Local energies of the ANNNI chain

Each site n ∈ ℤ has a spin ½, with Pauli matrices Xₙ, Yₙ, Zₙ, and

H = Σₙ [−ZₙZₙ₊₁ + 0.5 ZₙZₙ₊₂ − 0.5 Xₙ].

Bound the ground-state energy per site, e, by Barta's inequality with Jastrow functions.

Bounds are rounded outwards (lower ones down, upper ones and ⟨H⟩ up). Gaps come from the printed bounds.

No off-diagonal element in the z basis is positive. The ground state is then nonnegative, so for any ψ > 0, e is an average of the local energy Hψ/ψ per site over configurations, and at least its minimum.

For ψ = 1 the local energy is −1 on the repeated pattern ↑, 1 on ↑↓, −1/3 on ↑↑↓ and −0.5 on ↑↑↑↓, and a search of all patterns finds nothing lower than −1.

For ψ = Πₙ u^((1/2) ZₙZₙ₊₁) v^((1/2) ZₙZₙ₊₂), lowering Zₙ multiplies ψ by u^(−Zₙ₋₁ − Zₙ₊₁) v^(−Zₙ₋₂ − Zₙ₊₂) (with the values before the move).

pattern | local energy | at u = 5/3, v = 4/5
↑ | −0.5 − 0.5u⁻²v⁻² | −0.7813
↑↓ | 1.5 − 0.5u²v⁻² | −0.6701
↑↑↓ | −1/6 − (1/6)u²v² | −0.4630
↑↑↑↓ | −0.125(u⁻²v² + u²v²) − 0.25v⁻² | −0.6416
↑↑↓↓ | −0.5 − 0.5v² | −0.8200
↑↑↑↓↓↓ | −5/6 − (1/6)u⁻²v² | −0.87173

Each piece of the local energy depends on at most five consecutive spins, so a configuration is a path through overlapping words, and the lowest is a cycle. The table shows a few, including the lowest from a search of them all, the pattern ↑↑↑↓↓↓, so e ≥ −0.8718.

For ψ = Πₙ u^((1/2) ZₙZₙ₊₁) v^((1/2) ZₙZₙ₊₂) w^((1/2) ZₙZₙ₊₃), lowering Zₙ multiplies ψ by u^(−Zₙ₋₁ − Zₙ₊₁) v^(−Zₙ₋₂ − Zₙ₊₂) w^(−Zₙ₋₃ − Zₙ₊₃).

pattern | local energy | at u = 7/4, v = 10/13, w = 15/16
↑ | −0.5 − 0.5u⁻²v⁻²w⁻² | −0.8139
↑↓ | 1.5 − 0.5u²v⁻²w² | −0.7744
↑↑↓ | 1/6 − (1/3)w⁻² − (1/6)u²v²w⁻² | −0.5562
↑↑↑↓ | −0.125(u⁻²v²w⁻² + u²v²w²) − 0.25v⁻² | −0.6491
↑↑↑↑↓↓ | −0.5 − (1/6)(u⁻²w² + w⁻² + v²w²) | −0.82414
↑↑↑↑↓↓↓↓ | −0.75 − 0.25u⁻²w² | −0.8217

With words of seven spins, the search finds no cycle below the pattern ↑↑↑↑↓↓, so e ≥ −0.8242.

A matrix-product state of bond dimension 32 gives e ≤ −0.7909. Each row below optimizes one factor for every product of z components of its type and of even degree. The factors printed above were simplified, so a row of the same type can do better. A gap is the distance to −0.7909 as a fraction of |e| ≈ 0.7909.

products | factors | e ≥ | gap | some lowest patterns | ⟨H⟩ in ψ | time
pairs, distance ≤ 1 | 1 | −1 | 26% | ↑, ↑↑↓↓ | −0.49999 | 0.01 s
pairs, distance ≤ 2 | 2 | −0.869 | 9.9% | ↑, ↑↓, ↑↑↑↓↓↓ | −0.764 | 0.01 s
pairs, distance ≤ 3 | 3 | −0.823 | 4.1% | ↑, ↑↓, ↑↑↑↑↓↓ | −0.7831 | 0.02 s
pairs, distance ≤ 4 | 4 | −0.823 | 4.1% | ↑, ↑↓, ↑↑↑↓↓ | −0.7835 | 0.02 s
pairs, distance ≤ 5 | 5 | −0.823 | 4.1% | ↑, ↑↓, ↑↑↑↑↓↓ | −0.78349 | 0.03 s
pairs, distance ≤ 6 | 6 | −0.815 | 3.0% | ↑↓, ↑↑↑↑↑↓↓, ↑↑↑↑↑↑↓↓↓↓↓↓ | not computed | 0.09 s
degree ≤ 4, distance ≤ 5 | 15 | −0.804 | 1.7% | ↑, ↑↓, ↑↑↑↑↓↓ | −0.79005 | 0.1 s
degree ≤ 4, distance ≤ 6 | 26 | −0.7966 | 0.72% | ↑, ↑↑↑↑↑↓↓, ↑↑↑↑↓↑↓ | not computed | 0.7 s

So local energies and that state give −0.7966 ≤ e ≤ −0.7909. The lower bound comes from the optimized factors of the row “degree ≤ 4, distance ≤ 6”, by a separate certificate that is not printed. For comparison, locally translation-invariant density matrices on six spins give e ≥ −0.804 (0.1 s), a gap of 0.0131, which is 2.3 times wider than the 0.0057 of local energies.